Ground-state bootstrap of three planar rotors with antiferromagnetic coupling

The angles φⱼ have period 2π, and nⱼ = −i ∂/∂φⱼ has no cut-off. H = n₁² + n₂² + n₃² + V, with
  V = −6 cos 2φ₁ + 0.5 cos(φ₁ − φ₃) − 2 cos 2φ₂ + 0.5 cos(φ₂ − φ₃).
Bound the ground energy E₀ on both sides.

Bounds are rounded outwards (lower ones down, upper ones up). Gaps and growth factors come from the printed numbers.

The ground state is invariant under (φ₁, φ₂, φ₃) → (−φ₁, −φ₂, −φ₃) and (φ₁, φ₂, φ₃) → (φ₁ + π, φ₂ + π, φ₃ + π). For an angle θ, write i[H, θ] = 2κm with [θ, m] = i, and V′ = i[m, V]. The stationarity of m sin tθ is the recursion 2κt⟨m cos tθ m⟩ = ⟨V′ sin tθ⟩ − ½κt³⟨cos tθ⟩. For instance, at t = 1:
  θ = 2φ₁: κ = 4, m = 0.5n₁, V′ = 6 sin 2φ₁ − 0.25 sin(φ₁ − φ₃)
    ⟨m cos θ m⟩ = (24 − 16⟨cos 2φ₁⟩ − ⟨cos(φ₁ + φ₃)⟩ − 24⟨cos 4φ₁⟩ + ⟨cos(3φ₁ − φ₃)⟩)/64
  θ = φ₁ − φ₃: κ = 2, m = 0.5n₁ − 0.5n₃, V′ = 6 sin 2φ₁ − 0.5 sin(φ₁ − φ₃) − 0.25 sin(φ₂ − φ₃)
    ⟨m cos θ m⟩ = (−2 + 24⟨cos(φ₁ + φ₃)⟩ − 8⟨cos(φ₁ − φ₃)⟩ − ⟨cos(φ₁ − φ₂)⟩ − 24⟨cos(3φ₁ − φ₃)⟩ + 2⟨cos(2φ₁ − 2φ₃)⟩ + ⟨cos(φ₁ + φ₂ − 2φ₃)⟩)/32
  θ = 2φ₂: κ = 4, m = 0.5n₂, V′ = 2 sin 2φ₂ − 0.25 sin(φ₂ − φ₃)
    ⟨m cos θ m⟩ = (8 − 16⟨cos 2φ₂⟩ − ⟨cos(φ₂ + φ₃)⟩ − 8⟨cos 4φ₂⟩ + ⟨cos(3φ₂ − φ₃)⟩)/64

For a real periodic F, H is the local energy ε = (H exp F)/exp F plus a positive form in the operators ∂ⱼ − ∂ⱼF. Take
  F = 0.79 cos 2φ₁ − 0.07 cos(φ₁ − φ₃) + 0.33 cos 2φ₂ − 0.2 cos(φ₂ − φ₃)
  ∂₁F = −1.58 sin 2φ₁ + 0.07 sin(φ₁ − φ₃)
  ∂₂F = −0.66 sin 2φ₂ + 0.2 sin(φ₂ − φ₃)
  ∂₃F = −0.07 sin(φ₁ − φ₃) − 0.2 sin(φ₂ − φ₃)
  ε = −1.5109 − 2.84 cos 2φ₁ + 0.1106 cos(φ₁ + φ₃) + 0.36 cos(φ₁ − φ₃) − 0.014 cos(φ₁ − φ₂) − 0.68 cos 2φ₂ + 0.132 cos(φ₂ + φ₃) + 0.1 cos(φ₂ − φ₃) + 1.2482 cos 4φ₁ − 0.1106 cos(3φ₁ − φ₃) + 0.0049 cos(2φ₁ − 2φ₃) + 0.014 cos(φ₁ + φ₂ − 2φ₃) + 0.2178 cos 4φ₂ − 0.132 cos(3φ₂ − φ₃) + 0.04 cos(2φ₂ − 2φ₃)
A sum of squares proves ε ≥ −4.7, so E₀ ≥ −4.7. With more harmonics,
  F = 0.92 cos 2φ₁ − 0.09 cos(φ₁ − φ₃) + 0.42 cos 2φ₂ − 0.2 cos(φ₂ − φ₃) − 0.04 cos 4φ₁ − 0.02 cos 4φ₂
  ε = −2.1097 − 2.0256 cos 2φ₁ + 0.1656 cos(φ₁ + φ₃) + 0.32 cos(φ₁ − φ₃) − 0.018 cos(φ₁ − φ₂) − 0.2528 cos 2φ₂ + 0.168 cos(φ₂ + φ₃) + 0.1 cos(φ₂ − φ₃) + 1.0528 cos 4φ₁ − 0.0144 cos(3φ₁ + φ₃) − 0.1656 cos(3φ₁ − φ₃) + 0.0081 cos(2φ₁ − 2φ₃) + 0.018 cos(φ₁ + φ₂ − 2φ₃) + 0.0328 cos 4φ₂ − 0.016 cos(3φ₂ + φ₃) − 0.168 cos(3φ₂ − φ₃) + 0.04 cos(2φ₂ − 2φ₃) − 0.2944 cos 6φ₁ + 0.0144 cos(5φ₁ − φ₃) − 0.0672 cos 6φ₂ + 0.016 cos(5φ₂ − φ₃) + 0.0128 cos 8φ₁ + 0.0032 cos 8φ₂
Now ε ≥ −4.22, so E₀ ≥ −4.22.

At level L, an operator O combines products of up to L of V's exponentials, and of up to L − 1 with one nⱼ. Every state has ⟨O†O⟩ ≥ 0, and the ground state is stationary and has ⟨O†[H, O]⟩ ≥ 0 too. The least and greatest ⟨H⟩ that they allow bound E₀, by exactly checked semidefinite duals. The gap is from the lower bound to the best trial energy, relative to the energy gained from V, −E₀ ≈ 3.49.

L | operators | lower, from ⟨O†O⟩ alone | lower | upper | gap | seconds
1 | 12 | −4.34 | −4.05 | none | 0.16 | 0.07
2 | 68 | −3.60 | −3.525 | −1.22 | 0.0089 | 11

Trial states give E₀ ≤ −3.455 (a product state) and E₀ ≤ −3.494 (all |nⱼ| ≤ 9). With constraints left out at level 2:

restriction | lower | distance from the best trial energy grows by
only multiples of one term's angle | −3.569 | ×2.4
no product of two exponentials | −3.65 | ×5.0
no new operator uses 2φ₂ | −3.65 | ×5.0

The constraints bound other means too. The last two columns are uncertified.

mean of | certified at level 2, with ⟨H⟩ ≤ the trial energy | an optimum of ⟨O†O⟩ ≥ 0 at level 1 | product state
cos(φ₁ − φ₃) | [−0.58, −0.35] | −0.60 | −0.50
cos(φ₂ − φ₃) | [−0.54, −0.28] | −0.57 | −0.37
cos 2φ₁ | [0.685, 0.720] | 0.72 | 0.71
cos 2φ₂ | [0.39, 0.53] | 0.54 | 0.46

Second-order perturbation theory gives −5.13, which is provably too low. The harmonic approximation min V + ½Σω, with min V ≈ −9 and ω ≈ 1.38, 4.13, 7.00, gives −2.745, which is provably too high.